Diffusion coefficient of a two-lane exclusion process

Each site of an infinite chain is a rung, with no particle (0), one in the upper (U) or lower (L) lane, or both (2). Strings of adjacent sites change at these rates:
U0 ⇌ 0U: 1 both ways
UL ⇌ 02: 1/2 both ways
20 ⇌ LU: 1/2 both ways
2L ⇌ L2: 1/4 both ways
L0 ⇌ 0L: 1 both ways
LU ⇌ 02: 1/2 both ways
20 ⇌ UL: 1/2 both ways
2U ⇌ U2: 1/4 both ways
U ⇌ L: 2 forward, 4 back
In equilibrium the sites are independent, and 0, U, L, 2 have probabilities 1/6, 1/3, 1/6, 1/3. Particles are conserved, so there is no gap: if nothing else is conserved, hydrodynamics predicts that a wave of small wave number k relaxes at the rate Dk². Bound the Green–Kubo coefficient D.

Bounds are rounded outwards (lower ones down, upper ones up). Percentages come from the printed bounds, and the one after “at least” is rounded down.

The density is 7/6, and the particle number's variance per site is χ = 17/36. By the Varadhan–Spohn formula, Dχ is the infimum of ΣPc(d + δG)². The sum is over the forward moves, of probability P, rate c and particle displacement d, and δG is the change in any weighted count G of local patterns. G = 0 gives Dχ ≤ (1/18) + (1/18)(1/2) + (1/18)(1/2) + (1/18)(1/4) + (1/36) + (1/18)(1/2) + (1/18)(1/2) + (1/9)(1/4) = 17/72, so D ≤ 1/2.

Upper bounds. Let N count a pattern, with * for any site. Scaling one count optimally removes b²/A, where b = ΣPc·d·δG and A = ΣPc·δG². For G = N(2U) − N(U2), the flux Pc splits by (d, δG), apart from (0, 0), as (0, −1): 4/27, (0, 1): 4/27, (1, −2): 1/108, (1, −1): 4/81, (1, 0): 13/108, (1, 1): 1/18, (1, 2): 1/648. The distinct gains from a pattern of up to 2 sites that contains no 0, alone or less its mirror image:
G | b | A | D ≤
N(U2) | 1/216 | 7/24 | 0.4999
N(L2) | 1/432 | 349/1296 | 0.5000
N(2U) − N(U2) | −1/108 | 4/9 | 0.4996
N(2L) − N(L2) | −1/216 | 521/1296 | 0.4999
Together, N(2U) − N(U2) and N(2L) − N(L2) have A = [[576,−446], [−446,521]]/1296 and b = (−1/108, −1/216). The weights −A⁻¹b = (0.0882, 0.0871) remove b·A⁻¹b, and give D ≤ 0.4975.

Lower bounds. Take other reversible rates a, of either sign, on the same moves, such that forward minus backward rates in a window equal h(window less its last site) − h(window less its first). Then ΣPa·δG = 0 for every G, and Cauchy–Schwarz gives Dχ ≥ (ΣPad)²/Σ(Pa²/c).
With each rule padded to 2 sites (an odd extra site goes on the right), take a = 8 for U0→0U, 5 for UL→02, 5 for 20→LU, 2 for 2L→L2, 8 for L0→0L, 5 for LU→02, 5 for 20→UL, 2 for 2U→U2, and otherwise 0. Then h = 8[U] + 8[L] + 10[2], where brackets test a pattern. So Dχ ≥ (19/9)²/(172/9), and D ≥ 361/731.

Optimizing over all patterns, or all such rates, within a window:
sites | independent choices of a | D ≥ | D ≤ | seconds
2 | 4 | 0.4941 | 0.49742 | 0.01
3 | 10 | 0.4941 | 0.49724 | 0.08
4 | 51 | 0.49701 | 0.49722 | 1
5 | 192 | 0.49709 | – | 3

So 0.49709 ≤ D ≤ 0.49722, a width of 0.026% of the upper bound. The uncorrelated estimate G = 0 is too high by at least 0.55%. With the same rates at other densities (a on 4 sites, G on 3):
density | bound from G = 0 | D ≥ | D ≤
31/110 | 0.8739 | 0.8729 | 0.8731
13/20 | 0.7106 | 0.7077 | 0.7081
45/28 | 0.3519 | 0.3507 | 0.3509
351/190 | 0.2861 | 0.2859 | 0.2860